Intermediate Hamiltonians for a hypernuclear Woods–Saxon well

In the continuum in three dimensions, H = −18∇² + V(r), in MeV and fm, with V(r) = −28/(1 + e^((r − 3.75)/0.625)). Bound the lowest level E with ℓ = 2, by splitting off a solvable Coulomb Hamiltonian H₀ and projecting the rest on N functions. Errors, in brackets, are relative to the binding energy.

Bounds are rounded outwards (lower ones down, upper ones up), and the Sturmians' κ and Z in the safe direction. Errors come from the printed numbers.

Write H = H₀ + W with W > 0. By Cauchy–Schwarz, W ≥ Σ|i⟩(B⁻¹)ᵢⱼ⟨j| for any N functions, where Bᵢⱼ = ⟨i|1/W|j⟩. Bazley takes H₀'s lowest eigenstates, so the levels are bounded below by those of an N×N matrix, but capped at the first level of H₀ that is left out. Ritz's upper bound uses ⟨i|W|j⟩ in place of B⁻¹. Integrals and eigenvalues are enclosed in interval arithmetic, and errors are measured from the middle of a validated node count's interval. The tables give that matrix's lowest eigenvalue, the cap, and the resulting bounds.

For ℓ = 2, −0.09007 < E < −0.09006. The base potential −69/r leaves W = 69/r − 28/(1 + e^(1.6r − 6)). H₀'s levels begin −529/72, −529/128 and −2.645, and its first two reduced radial functions are r³e^(−23r/36) and (1 − 23r/144)r³e^(−23r/48). In the first, ⟨1/W⟩ ≈ 0.1740055, whose inverse 5.74694 replaces ⟨W⟩ ≈ 8.03210. For N = 2, with normalized functions, B ≈ [[0.1740055, 0.03140404], [0.03140404, 0.1942499]] and B⁻¹ ≈ [[5.91967, −0.957022], [−0.957022, 5.30273]].
N | matrix's lowest | cap | lower | Ritz
1 | −1.600 | −529/128 | −4.14 (4500%) | 0.685 (861%)
2 | −1.742 | −2.645 | −2.65 (2840%) | 0.634 (804%)
3 | −1.764 | −529/288 | −1.84 (1940%) | 0.412 (557%)
4 | −1.765 | −529/392 | −1.77 (1870%) | 0.330 (466%)
6 | −1.758 | −529/648 | −1.76 (1850%) | 0.107 (219%)
The cap sets the lower bound on E at N = 1, 2 and 3.

The deeper base −77/r, tuned for N = 6, has the levels −5929/648, −5929/1152 and −5929/1800. In its lowest state, ⟨1/W⟩ ≈ 0.1210188, whose inverse 8.26318 replaces ⟨W⟩ ≈ 9.56352. For N = 2, with normalized functions, B ≈ [[0.1210188, 0.009986776], [0.009986776, 0.1452103]] and B⁻¹ ≈ [[8.31034, −0.571540], [−0.571540, 6.92587]].
N | matrix's lowest | cap | lower | Ritz
1 | −0.8865 | −5929/1152 | −5.15 (5620%) | 0.414 (560%)
2 | −0.9587 | −5929/1800 | −3.30 (3560%) | 0.387 (530%)
3 | −0.9822 | −5929/2592 | −2.29 (2440%) | 0.268 (398%)
4 | −0.9880 | −121/72 | −1.69 (1780%) | 0.261 (390%)
6 | −0.9902 | −5929/5832 | −1.017 (1030%) | 0.133 (248%)
The cap sets the lower bound on E at N = 1, 2, 3, 4 and 6.

Bound Coulomb states are not complete, but the Sturmians Sₙ, which are r³ e^(−κr) times Laguerre polynomials orthonormal in the weight 1/r, are. With a base −Z/r, they make H₀ + 18κ² diagonal, with entries 36κ(n + 3) − Z for n = 0, 1, …. Projecting W on Sₙ/r then proves E ≥ −18κ² if that diagonal plus B⁻¹ is positive, and no omitted entry is negative. Any Z ≥ 65 keeps W positive, and Z is taken about as large as the omitted entries allow. The Ritz column uses its own κ, at which −18κ² is its result. For N = 1, κ = 0.48 and Z = 69 give the entries −17.16 and 0.12, and B⁻¹ ≈ 27.3968 lifts the first to 10. For N = 2, κ = 0.384 and Z = 69 give the entries −27.528, −13.704 and 0.12. Then B ≈ [[0.0252803, 0.0152267], [0.0152267, 0.0365846]], and the sum [[25.2623, −21.9716], [−21.9716, 22.7746]] has determinant 93.
N | κ | Z | lower | Sturmian Ritz | time
1 | 0.48 | 69 | −4.15 (4510%) | none found | 0.2 s
2 | 0.384 | 69 | −2.66 (2850%) | none found | 0.6 s
3 | 0.328 | 70.2 | −1.94 (2050%) | none found | 1.0 s
4 | 0.291 | 72.7 | −1.53 (1600%) | none found | 1.2 s
6 | 0.241 | 77.7 | −1.046 (1060%) | none found | 1.8 s
From below, these Sturmians don't beat the best result with six bound states.